Three electrons in a tilted lattice of three wells, in one dimension

Three electrons (ħ = m = 1) move in the continuum between hard walls at x = ±6, in the potential v(x) = −0.25 cos(πx/2) + 0.05x. They have the softened Coulomb repulsion w(r) = 1/√(r² + 0.0625). E is the lowest doublet, and E′ the lowest quartet.

Bounds, including those on w, one-electron levels and Onsager's cost, are rounded outwards (lower ones down, upper ones up). Gaps come from the printed numbers.

The lowest one-electron levels are:
orbital | free wavenumber | energy to first order in v | certified at least
1 | (1/12)π | 0.034 + 0 | −0.100
2 | (1/6)π | 0.137 + 0 | 0.068
3 | (1/4)π | 0.308 − 0.125 | 0.290
4 | (1/3)π | 0.548 + 0 | 0.552
Dropping w gives E ≥ −2 × 0.100 + 0.068 = −0.132, and w ≥ w(12) ≥ 0.083 for each of three pairs raises that to 0.117.

Onsager: w is positive definite, so the three electrons with countercharges 0.5, 0.4 and 0.3 at −4, −0.25 and 3.75 have energy ≥ 0, self-terms included. In place of their repulsion, v gains 0.5w(|x + 4|) + 0.4w(|x + 0.25|) + 0.3w(|x − 3.75|), at a cost of ½(3 + 0.5² + 0.4² + 0.3²)w(0) + 0.2w(3.75) + 0.12w(4) + 0.15w(7.75) ≤ 7.103. The new levels give E ≥ 2 × 0.784 + 0.878 − 7.103 = −4.657, worse than dropping w.

A preliminary trial state gives E ≤ 1. Bazley's inequality w ≥ P[P(w + c)⁻¹P]⁻¹P − c holds for any projection P and shift c > 0. If P keeps the orbital products with energy under the cutoff 1 + 3c, all others stay at or above 1, and a finite matrix gives the bound. Projected singly, the pairs in the orbitals (1,1,2), even or odd under exchange, would trade means for harmonic means:
pair | number | ⟨w⟩ | 1/⟨1/(w + 0.2)⟩ − 0.2
(1,1) even | 1 | 1.292 | 0.767
(1,2) odd | 1.5 | 0.574 − 0.268 ≈ 0.306 | 0.273
(1,2) even | 0.5 | 0.574 + 0.268 ≈ 0.842 | 0.437
First order is about −0.132 + 1.292 + 1.5 × 0.306 + 0.5 × 0.842 ≈ 2.040. The cutoff 1.6 keeps 42 doublets and gives 0.987. The best trial state's main configurations in the first eight orbitals have these uncertified weights.
orbitals | energy | in that matrix's lowest state | in the best trial state
(1,2,3) | −0.100 + 0.068 + 0.290 = 0.258 | 0.3547 | 0.3654
(1,1,3) | −2 × 0.100 + 0.290 = 0.090 | 0.2755 | 0.2558
(2,2,3) | 2 × 0.068 + 0.290 = 0.426 | 0.1312 | 0.1337
(1,2,2) | −0.100 + 2 × 0.068 = 0.036 | 0.0691 | 0.0695
(1,2,4) | −0.100 + 0.068 + 0.552 = 0.520 | 0.0352 | 0.0369
(1,1,2) | −2 × 0.100 + 0.068 = −0.132 | 0.0390 | 0.0345
(1,3,3) | −0.100 + 2 × 0.290 = 0.480 | 0.0184 | 0.0206
all others | – | 0.0769 | 0.0836

Rayleigh–Ritz gives upper bounds, and gaps are relative to w's effect, 1.12.
c | cutoff | states | lower | upper | gap | time
0.2 | 1.6 | 42 | 0.9876 | 0.9935 | 0.53% | 0.10 s
0.7 | 3.1 | 118 | 0.9899 | 0.9920 | 0.19% | 0.15 s
2 | 7 | 433 | 0.99093 | 0.99150 | 0.051% | 0.42 s
5 | 16 | 1584 | 0.99125 | 0.99137 | 0.011% | 5.0 s
So 0.99125 ≤ E ≤ 0.99137. The trial state has ⟨Σw⟩ ≈ 0.723 and largest natural occupations 1.275, 0.999, 0.710, 0.011.

The same method encloses the other state.
state | bound without w | main orbitals and weight | lower | upper | minus E
lowest quartet | 0.258 | (1,2,3), 92% | 1.000654 | 1.000677 | [0.009284, 0.009427]

Other repulsions give:
w | E | E′ − E
0.1/√(r² + 0.0625) | [0.07711, 0.07769] | [0.26047, 0.26107]
0.25/√(r² + 0.0625) | [0.3426, 0.3443] | [0.10985, 0.11158]
0.5/√(r² + 0.0625) | [0.6065, 0.6082] | [0.03318, 0.03492]
1.5/√(r² + 0.0625) | [1.34250, 1.34275] | [0.00353, 0.00383]